The dipole moment μ_y of 3-borylpyrrole from density matrices under an energy cap

3-Borylpyrrole, C₄H₆BN, is the planar ring NH–CH–C(BH₂)–CH–CH, numbered 1 to 5 in that order, with B6 on C3. The ring atoms lie on a circle in the yz plane, with z pointing from its centre to N1 and numbers increasing from +z towards +y, and outside bonds are radial (120° angles within substituents). It has N1–C2 = 1.35, C2–C3 = 1.40, C3–C4 = 1.45, C4–C5 = 1.38, C5–N1 = 1.38, C3–B6 = 1.52, N–H = 1.01, C–H = 1.09 and B–H = 1.19 Å. Ĥ is the Coulomb Hamiltonian of 6 π electrons (36 more are frozen) in 6 orbitals: π₁² π₂² π₃² of Hartree–Fock (RHF) in cc-pVDZ, and the 3 virtual π combinations closest to the STO-3G space. Its rounded integrals define a finite-basis problem, not the continuum one. Energies are in mEh, with totals counted from E(RHF) = −234.093 Eh. The Fock levels are π₁ −576 (51% on N1), π₂ −354 (34% on C3), π₃ −304 (37% on C5), π₄ 195 (61% on B6), π₅ 300 (41% on C5) and π₆ 424 (41% on C3). Percentages are uncertified weights of orbitals on atoms and, below, of vectors in excitations i → a of the RHF determinant (only the largest are listed).

ψ is the lowest of 175 ¹A′ states (in Cs), and A is the dipole moment μ_y, Σqy over all charges q, about the centre of nuclear charge (in D). Operators are projected on these states. Enclose ⟨A⟩ in ψ by semidefinite programs over the 372 elements of the one- and two-electron density matrices, given the electron number N, the spin S and an upper bound U on the energy. Bounds are rounded outwards. Widths are taken from the printed bounds; other table entries, intermediate steps and diagnostics use unrounded values.

The one-electron matrix of A has the rounded eigenvalues −6.76, −4.14, −2.28, 1.24, 4.78, 6.69, and the frozen electrons add −7.59. Filling the unrounded ones from either end with 3 pairs gives A₋ = −34 ≤ A ≤ A₊ = 17.9. Shell by shell, RHF gives −7.592 (frozen electrons) + 2×1.151 (π₁) + 2×0.830 (π₂) + 2×1.378 (π₃) ≈ −0.87. Every state has ⟨O†O⟩ ≥ 0 for O ~ aa (D), a†a† (Q) and a†a (G), and ⟨O†O + OO†⟩ ≥ 0 for aaa (T1) and a†aa (T2). For O ~ a†a that keep its spin and spatial symmetry, the eigenstate ψ also obeys 15 Brillouin equations ⟨[Ĥ, O]⟩ = 0 (B) and, being the lowest, stability, ⟨[O†, [Ĥ, O]]⟩ ≥ 0 (St). So ⟨A⟩ lies between the extremes of A over all density matrices that pass these tests and have ⟨Ĥ⟩ ≤ U; no gap is needed. With U = −46.08, from full CI, verified dual solutions give these intervals, whose widths are in units of 0.106, the distance from RHF's −0.873 to the uncertified true −0.979:
conditions | largest block | seconds | energy ≥ | ⟨A⟩ | width
D and occupations ≤ 2 | 21 | 0.14 | −1091 | [−23.2, 15.1] | 360
DQ | 21 | 0.19 | −107 | [−5.6, 2.3] | 75
DQG | 36 | 0.33 | −51.0 | [−2.2, 0.0] | 21
DQG + B | 36 | 0.31 | −51.0 | [−1.56, −0.70] | 8.1
DQG + T1 + T2 | 216 | 8.2 | −46.144 | [−1.10, −0.86] | 2.3
DQG + T1 + T2 + B | 216 | 6.1 | −46.144 | [−1.021, −0.942] | 0.75

B removes 61% of the DQG width. It cannot raise the energy bound, since the relaxed set is closed under orbital rotations. T1 and T2 take the distance from that bound to U from 4.92 to 0.064, for which a square-root law predicts a width of 2.2×√(0.064/4.92) ≈ 0.25; it is 0.24. Keeping occupations between 0 and 2, DQG + B gives [−2.2, −0.5] without D, [−2.0, −0.2] without Q and [−4.5, 0.3] without G.

On states of this N and S, with the squares O†O sorted by O's spin, the DQG certificates read, with rounded multipliers, A + 2.2 ⪰ 0.113(U − Ĥ) + squares, whose mean in ψ includes 39% from singlet G, 19% from singlet Q and 19% from triplet G; and 0.0 − A ⪰ 0.106(U − Ĥ) + squares, whose mean in ψ includes 43% from singlet G, 25% from singlet Q and 13% from triplet G. DQG's extreme one-electron density matrices (uncertified) differ most in:
element | of A | at the minimum | in ψ | at the maximum
π₂–π₄ | 1.91 | −0.113 | −0.002 | 0.075
π₃–π₅ | 2.7 | −0.089 | −0.010 | 0.075
π₃–π₆ | 0.87 | −0.045 | −0.002 | 0.019
π₂–π₅ | 0.8 | −0.026 | −0.007 | 0.032
The minimum has |⟨[Ĥ, O]⟩| = 87 for the rotation of π₃ into π₅, and a violated doublet T2 condition, led by a†(π₄) a(π₅) a(π₃). The maximum has |⟨[Ĥ, O]⟩| = 97 for the rotation of π₃ into π₅, and a violated doublet T2 condition, led by a†(π₅) a(π₆) a(π₃).

Looser caps give these intervals, beside the extremes over genuine states under the same cap:
cap U | all ¹A′ states (uncertified) | DQG | DQG + B | DQG + B + St
none | – | [−34.0, 17.9] | [−32.9, 13.5] | [−17.9, 6.2]
0 (RHF) | [−4.4, 2.2] | [−4.8, 2.3] | [−3.1, 0.3] | [−3.1, 0.3]
−44.9 (CISD) | [−1.5, −0.5] | [−2.3, 0.1] | [−1.62, −0.65] | [−1.62, −0.65]
−46.08 (full CI) | [−1.005, −0.953] | [−2.2, 0.0] | [−1.56, −0.70] | [−1.56, −0.70]

Under the RHF cap, DQG + B gives a narrower interval than perfect knowledge of which density matrices belong to states would. With no cap, B and St leave 46% of DQG's interval, and B alone 89%. The RHF value, −0.8735, is first excluded by DQG + T1 + T2 + B, and that proves that correlation in this space lowers ⟨A⟩ by 0.068 to 0.148 D. ⟨A⟩ is negative, as DQG + B is the first to prove.